The best order of 9 unequal ions on a ring

9 classical particles move on a circle of radius 1: 2 of kind A (charge q = 1), 1 of kind B (charge q = 2), 1 of kind C (charge q = 3), 4 of kind D (charge q = 6) and 1 of kind E (charge q = 9). A pair at chord distance r adds qq′/r. Find the order in the ground state, and enclose its energy E₀.

Bounds, including the cost of other orders, are rounded outwards (lower ones down, upper ones up), and the closest rival's energy down and its slack up. Percentages come from the printed bounds.

Clusters first. Each pair is best off diametrically opposite, which gives AA 1 × 0.5, AB 2 × 1, AC 2 × 1.5, AD 8 × 3, AE 2 × 4.5, BC 1 × 3, BD 4 × 6, BE 1 × 9, CD 4 × 9, CE 1 × 13.5, DD 6 × 18, DE 4 × 27. So E₀ ≥ 340. The sum of a triple's three such pair energies has the minimum (certified as below) AAB 2.859 (×1), AAC 3.954 (×1), AAD 7.158 (×4), AAE 10.305 (×1), ABC 6.228 (×2), ABD 11.073 (×8), ABE 15.824 (×2), ACD 14.895 (×8), ACE 21.231 (×2), ADD 26.110 (×12), ADE 37.140 (×8), BCD 20.409 (×4), BCE 28.524 (×1), BDD 33.750 (×6), BDE 46.755 (×4), CDD 41.122 (×6), CDE 56.052 (×4), DDD 62.354 (×4), DDE 82.851 (×6). Each pair lies in 7 triples, and dividing the total by 7 gives E₀ ≥ 381.09. The 126 clusters of 4, divided by 21, give 414.39. The 126 clusters of 5, divided by 35, give 443.01.

In a fixed cyclic order a pair's angle θ stays between 0 and 2π, and with r = 2 sin(θ/2) its energy has a second derivative of at least (1/8)qq′. Under shifts δ with Σqδ = 0, the pairs' Taylor terms ½ × (1/8)qq′(δ − δ′)² add up to (5/2)Σqδ², as Σq = 40. So trial angles with net torques G (per radian) bound their whole order by E ≥ E_trial − Σ (1/10)G²/q. Take ADBEADCDD at 0, 32.67, 71.15, 116.59, 156.6, 190.28, 232.53, 274.8, 327.26 degrees. For each later particle, a row gives the distance, the pair energy and the torque on that particle, each calculated from the angles.
A₁ | 0.5625, 10.6665541, 18.1971 | 1.1635, 1.7188979, 1.2016 | 1.7015, 5.2893557, 1.6337 | 1.9584, 0.510609, 0.0529 | 1.992, 3.0121124, −0.1355 | 1.7935, 1.6726941, −0.4127 | 1.3538, 4.4321266, −2.41 | 0.5637, 10.6443704, −18.1183
D₂ | 0.6591, 18.2079789, 26.0844 | 1.3372, 40.3821872, 22.456 | 1.7653, 3.3988147, 0.9049 | 1.9619, 18.3491457, 1.8158 | 1.97, 9.136878, −0.7998 | 1.7132, 21.0137388, −6.3294 | 1.0806, 33.313977, −25.9409
B₃ | 0.7725, 23.3022954, 27.8257 | 1.357, 1.4738822, 0.7979 | 1.7244, 6.9589068, 2.0442 | 1.9737, 3.040045, 0.2492 | 1.9576, 6.1300924, −0.6417 | 1.5748, 7.6198275, −2.9825
E₄ | 0.6842, 13.153966, 18.0652 | 1.1993, 45.0260921, 30.0446 | 1.6955, 15.9241207, 4.981 | 1.964, 27.4956024, 2.6462 | 1.9288, 27.9967966, −3.8387
A₅ | 0.5794, 10.355538, 17.1064 | 1.2304, 2.4383108, 1.5624 | 1.7161, 3.496239, 1.0462 | 1.9934, 3.0099927, 0.1229
D₆ | 0.7208, 24.9719862, 32.3162 | 1.345, 26.7659589, 14.7283 | 1.8607, 19.3474828, 3.8125
C₇ | 0.7211, 24.9607112, 32.2849 | 1.4714, 12.2335221, 5.6315
D₈ | 0.884, 40.7262305, 41.3287
particle | G | slack
A₁ | −0.0088 | 7.74×10⁻⁶
D₂ | 0.0061 | 6.20×10⁻⁷
B₃ | −0.0068 | 2.31×10⁻⁶
E₄ | 0.0171 | 3.25×10⁻⁶
A₅ | −0.017 | 2.89×10⁻⁵
D₆ | 0.0185 | 5.70×10⁻⁶
C₇ | −0.0201 | 1.35×10⁻⁵
D₈ | −0.0042 | 2.94×10⁻⁷
D₉ | 0.0152 | 3.85×10⁻⁶
The rows' pair energies sum to 37.9467202 + 143.8027203 + 48.5250493 + 129.5965778 + 19.3000805 + 71.0854279 + 37.1942333 + 40.7262305. The minimum for ADBEADCDD is therefore in [528.176973, 528.177040].

trial for ADBEADCDD | lower | upper | gap/E₀
equal spacing | 453 | 536 | 16%
equilibrium rounded to 5° | 518 | 530 | 2.3%
equilibrium rounded to 1° | 527.70 | 528.22 | 0.098%
equilibrium rounded to 0.1° | 528.1751 | 528.1772 | 0.00040%
Measured from the final upper bound, the cluster bounds leave 36%, 28%, 22% and 16%.

The closest rival, ADADDCDBE, taken at 0, 33.69, 66.45, 99.25, 151.72, 193.95, 236.08, 274.56, 319.99, has the torques 0.0043, −0.0167, 0.0149, −0.0142, 0.0163, 0.003, −0.0039, −0.0074, 0.0037, so it can't go below its energy less its slack, 528.17913 − 0.00004 = 528.17909. Certifying all 420 orders (up to rotation and reflection) at their equilibria, in interval arithmetic, took 1.5 s. The table has the lowest 14 and the highest two.
rank | order | spacings, each to the nearest degree | E, at least
1 | ADBEADCDD | 33, 38, 45, 40, 34, 42, 42, 52, 33 | 528.177036
2 | ADADDCDBE | 34, 33, 33, 52, 42, 42, 38, 45, 40 | 528.17912
3 | ADCDADDBE | 34, 42, 42, 33, 33, 53, 39, 46, 40 | 528.1966
4 | ADBDDCDAE | 34, 38, 38, 52, 42, 42, 34, 40, 40 | 528.1978
5 | ADADCDDBE | 34, 33, 33, 42, 42, 53, 39, 46, 40 | 528.1987
6 | ADCDBEADD | 33, 42, 42, 38, 45, 40, 34, 53, 33 | 528.2142
7 | ADBEADDCD | 33, 38, 45, 40, 34, 53, 42, 42, 33 | 528.2154
8 | ADBECDADD | 33, 38, 45, 50, 43, 33, 33, 52, 33 | 528.2205
9 | ADADBECDD | 33, 33, 33, 38, 45, 50, 43, 53, 33 | 528.2402
10 | ADCDBDDAE | 34, 42, 42, 38, 38, 53, 34, 40, 40 | 528.2408
11 | ADADCEBDD | 33, 33, 33, 43, 50, 46, 39, 53, 33 | 528.2410
12 | ADBDDADCE | 34, 38, 38, 52, 33, 33, 43, 50, 40 | 528.2411
13 | ADBDCDDAE | 34, 38, 38, 42, 42, 53, 34, 40, 40 | 528.2422
14 | ADADDBDCE | 34, 33, 33, 52, 38, 38, 43, 50, 40 | 528.2460
419 | AABDDDEDC | 14, 18, 36, 52, 53, 62, 61, 41, 22 | 531.41
420 | AABDDEDDC | 14, 18, 36, 53, 62, 62, 53, 41, 22 | 531.49
The first equilibrium's energy is at most 528.177037. So 528.177036 ≤ E₀ ≤ 528.177037, and the ground state is ADBEADCDD. Any inequivalent order costs at least 0.0020 more, about 0.00038% of E₀.